Barta's bound for the Heisenberg model on a 10-site fragment of the square lattice

For 10 spins 1/2, H = Σ Sᵢ·Sⱼ over 11 bonds: 1–2, 1–3, 2–4, 3–4, 4–5, 5–6, 5–8, 7–8, 7–9, 8–10, 9–10. Bound the lowest energy E with total Sᶻ = 0, and the step from E to the lowest energy with Sᶻ = 1.

Bounds are rounded outwards (lower ones down, upper ones up) unless marked “about”. Errors and the step's range come from the printed bounds.

Rotating the sublattice {1,4,6,8,9} by π about z (Marshall) makes every exchange element −1/2, so E ≥ min Hψ/ψ for any ψ > 0 on the 252 configurations with 5 spins down. By Lieb–Mattis the ground state has spin (5 − 5)/2 = 0, so E is its energy. If a counts antiparallel bonds, ψ = 1 has Hψ/ψ = 2.75 − a. As a is at most 11 and averages 11×2×5×5/(10×9) = 55/9, −8.25 ≤ E ≤ −3.361.

Take ψ = tᵃ with t = 1.38. Exchanging an antiparallel bond's spins adds −½t^(the change in a) to the diagonal energy. The worst configuration at each a:
a | configurations | down spins of the worst | Hψ/ψ
11 | 2 | {1,4,6,8,9} | −2.75 − ½(5t⁻² + 4t⁻³ + 2t⁻⁴) ≥ −5.100
10 | 4 | {2,3,5,8,9} | −2.25 − ½(1 + 2t⁻¹ + 5t⁻² + 2t⁻³) ≥ −5.168
9 | 10 | {1,4,5,8,9} | −1.75 − ½(t² + 4t⁻¹ + 4t⁻²) ≥ −5.202
8 | 28 | {2,3,5,7,8} | −1.25 − ½(t³ + t² + 1 + 3t⁻² + 2t⁻³) ≥ −5.185
7 | 44 | {1,4,5,7,8} | −0.75 − ½(t³ + 2t² + 2t⁻¹ + 2t⁻²) ≥ −5.219
6 | 84 | {1,2,5,7,8} | −0.25 − ½(t³ + 2t² + t + 2) ≥ −5.159
5 | 52 | {2,4,5,7,8} | 0.25 − ½(2t³ + 3t²) ≥ −5.235
4 | 12 | {2,4,5,6,8} | 0.75 − ½(t³ + t² + 2t) ≥ −2.897
3 | 12 | {1,2,4,5,6} | 1.25 − ½(t⁴ + t + 1) ≥ −1.754
2 | 4 | {1…5} | 1.75 − ½(t² + 1) ≥ 0.297
So E ≥ −5.235. Raising t worsens the row a = 5, and lowering it a = 9. Numerically, those values of a hold 2.7% and 22% of the true state's weight.

For comparison, H is the sum of the stars of 1, 2 and 3 bonds around {1,4,6,8,9}, with the minima −(1 + 2)/4, −(2 + 2)/4 and −(3 + 2)/4, so E ≥ −0.75 − 2×1 − 2×1.25 = −5.25.

The eigenvector certifies −4.94652 ≤ E ≤ −4.94651. Barta's and Rayleigh's bounds, each optimized, with parameters counted after symmetry and errors relative to that upper end:
  tᵃ (1 parameter): −5.206 (5.2%) and −4.632 (6.4%)
  a factor per bond (4 parameters): −5.075 (2.6%) and −4.708 (4.8%)
  + pairs at distance 2 (9 parameters): −4.983 (0.74%) and −4.94608 (0.0087%)
  + all pairs (12 parameters): −4.970 (0.47%) and −4.94641 (0.0020%)
Rayleigh's best t is about 1.573, and at its unrounded value Barta's bound is about −7.4.

With 4 spins down, such functions give [−4.384, −4.3077]. So by them alone the singlet–triplet gap lies between −4.384 + 4.94641 = 0.56241 and −4.3077 + 4.97 = 0.6623. That sector's eigenvector certifies [−4.31168, −4.31167], and the two eigenvectors narrow the difference to [0.63483, 0.63485].